Lowest energy at 10 flux quanta per cell in a square lattice with plane group p4gm

A spinless charge in the infinite plane has H = (−i∇ − A)² + V, with

V = 0.3 C₁ − 0.2 C₂
C₁ = sin 2x sin y − sin x sin 2y
C₂ = sin 3x sin 2y − sin 2x sin 3y

Lengths are in units of a/2π and energies of (2πħ/a)²/2m, for a square of side a. Reciprocal vectors G = (h, j) have integer entries, and |G|² = h² + j². The field B = curl A is uniform, and B times the cell's area is 2π × 10. Bound the bottom E₀ of the spectrum.

Bounds are rounded outwards (lower ones down, upper ones up) unless marked ≈, and the factors exp(−X/2) and √(1 − exp(−X)) below are rounded up. Percentages come from the printed numbers.

The cell's area is 4π², so B ≈ 1.5915494, and without V the Landau levels are (2n + 1)B. Term by term V ≥ −(0.3×2 + 0.2×2) = −1, and subdividing the cell proves V ≥ v = −0.723. Hence E₀ ≥ B + v ≥ 0.868. By the diamagnetic inequality, E₀ is also at least its value with no field, which plane waves put above −0.011. To mix the two, let K = (−i∇ − A)² ≥ B and write H = 0.9K + (0.1K + V). The bracket is at least the bottom of −0.1∇² + V, which plane waves put above −0.129. So E₀ ≥ 0.9B − 0.129 ≥ 1.303, better than either.

Let P project on the lowest Landau level. It turns a wave exp(iG·r) into exp(−X/2) times a unitary, with X = |G|²/2B. These are the waves of V and V²:

wave | G² | sum of coefficients' sizes ≤ | X | exp(−X/2) ≤
C₁ | 5 | 2 | 1.571 | 0.456
C₂ | 13 | 2 | 4.084 | 0.130
C₃ = cos x cos y | 2 | 1 | 0.628 | 0.731
C₄ = cos 2x + cos 2y | 4 | 2 | 1.257 | 0.534
C₅ = cos 3x cos y + cos x cos 3y | 10 | 2 | 3.142 | 0.208
C₆ = cos 4x + cos 4y | 16 | 2 | 5.0265 | 0.082
C₇ = cos 3x cos 3y | 18 | 1 | 5.65 | 0.060
C₈ = cos 4x cos 2y + cos 2x cos 4y | 20 | 2 | 6.28 | 0.044
C₉ = cos 5x cos y + cos x cos 5y | 26 | 2 | 8.17 | 0.017
C₁₀ = cos 4x cos 4y | 32 | 1 | 10.1 | 0.007
C₁₁ = cos 5x cos 3y + cos 3x cos 5y | 34 | 2 | 10.7 | 0.005
C₁₂ = cos 6x + cos 6y | 36 | 2 | 11.3 | 0.004
C₁₃ = cos 5x cos 5y | 50 | 1 | 15.7 | 0.001
C₁₄ = cos 6x cos 4y + cos 4x cos 6y | 52 | 2 | 16.3 | 0.001

So ‖PVP‖ ≤ 0.6×0.456 + 0.4×0.13 = 0.3256. Each wave leaks out of the level with amplitude √(1 − exp(−X)), so the squared coupling to higher levels is at most (0.6×0.891 + 0.4×0.992)² ≤ 0.868. It's also at most ‖PV²P‖, and
V² = 0.065 − 0.125 C₃ + 0.0075 C₄ + 0.075 C₅ − 0.0625 C₆ − 0.045 C₇ − 0.0075 C₈ + 0.05 C₉ + 0.06 C₁₀ − 0.03 C₁₁ − 0.01 C₁₂ − 0.02 C₁₃ + 0.01 C₁₄
makes that at most 0.065 + 0.125×0.731 + 0.015×0.534 + 0.15×0.208 + 0.125×0.082 + 0.045×0.06 + 0.015×0.044 + 0.1×0.017 + 0.06×0.007 + 0.06×0.005 + 0.02×0.004 + 0.02×0.001 + 0.02×0.001 ≤ 0.212. The two blocks of H are at least B − 0.3256 ≥ 1.2659 and 3B + v ≥ 4.0516. The 2×2 matrix with that diagonal and squared coupling 0.212 gives E₀ ≥ 1.191, which is no improvement. From above, the level's Gaussian state damps each wave by exp(−X). Centred at (1/3, 4/3)π, where C₁ ≈ −1.50 and C₂ ≈ 0, it gives E₀ ≤ 1.499.

The unitaries for (1, 0) and (0, 1) commute up to exp(±2πi × 1/10), so they reduce to 10×10 clock and shift matrices, times phases exp(iθ₁) and exp(iθ₂). Now let P keep N levels. At each θ, Ritz's method gives an upper bound. Any E < (2N + 1)B + v is a lower one if no eigenvalue falls below it on subtracting [PV²P − (PVP)²]/[(2N + 1)B + v − E] (Schur). The best state's energy is stationary in θ, so a grid of half-spacing δ misses it by at most ½Σ|V(G)|(|h| + |j|)²δ² ≈ 7.70δ², an allowance that the lower bounds include.

N | (2N + 1)B + v | E₀ ≥ | E₀ ≤ | width/(B − E₀) | allowance for θ | time
1 | 4.05 | 1.424 | 1.455 | 21% | 0.00026 | 1.0 s
2 | 7.23 | 1.439 | 1.453 | 9.5% | 0.00026 | 2.1 s
4 | 13.60 | 1.4434 | 1.4460 | 1.8% | 2.9×10⁻⁵ | 7.0 s
8 | 26.33 | 1.443857 | 1.443951 | 0.064% | 2.9×10⁻⁵ | 21 s
14 | 45.43 | 1.443861 | 1.443891 | 0.020% | 2.9×10⁻⁵ | 51 s

So 1.443861 ≤ E₀ ≤ 1.443891, and the lattice lowers the energy by between 0.147658 and 0.147689. The lowest level's upper bound alone finds 92% of the proved 0.147658. At other fields:

flux quanta | B | E₀ | B − E₀
0 | 0 | [−0.011, −0.010] | [0.010, 0.011]
5 | 0.7958 | [0.716, 0.717] | [0.078, 0.080]
10 | 1.5915494 | [1.443861, 1.443891] | [0.147658, 0.147689]
20 | 3.1831 | [2.924, 2.925] | [0.258, 0.260]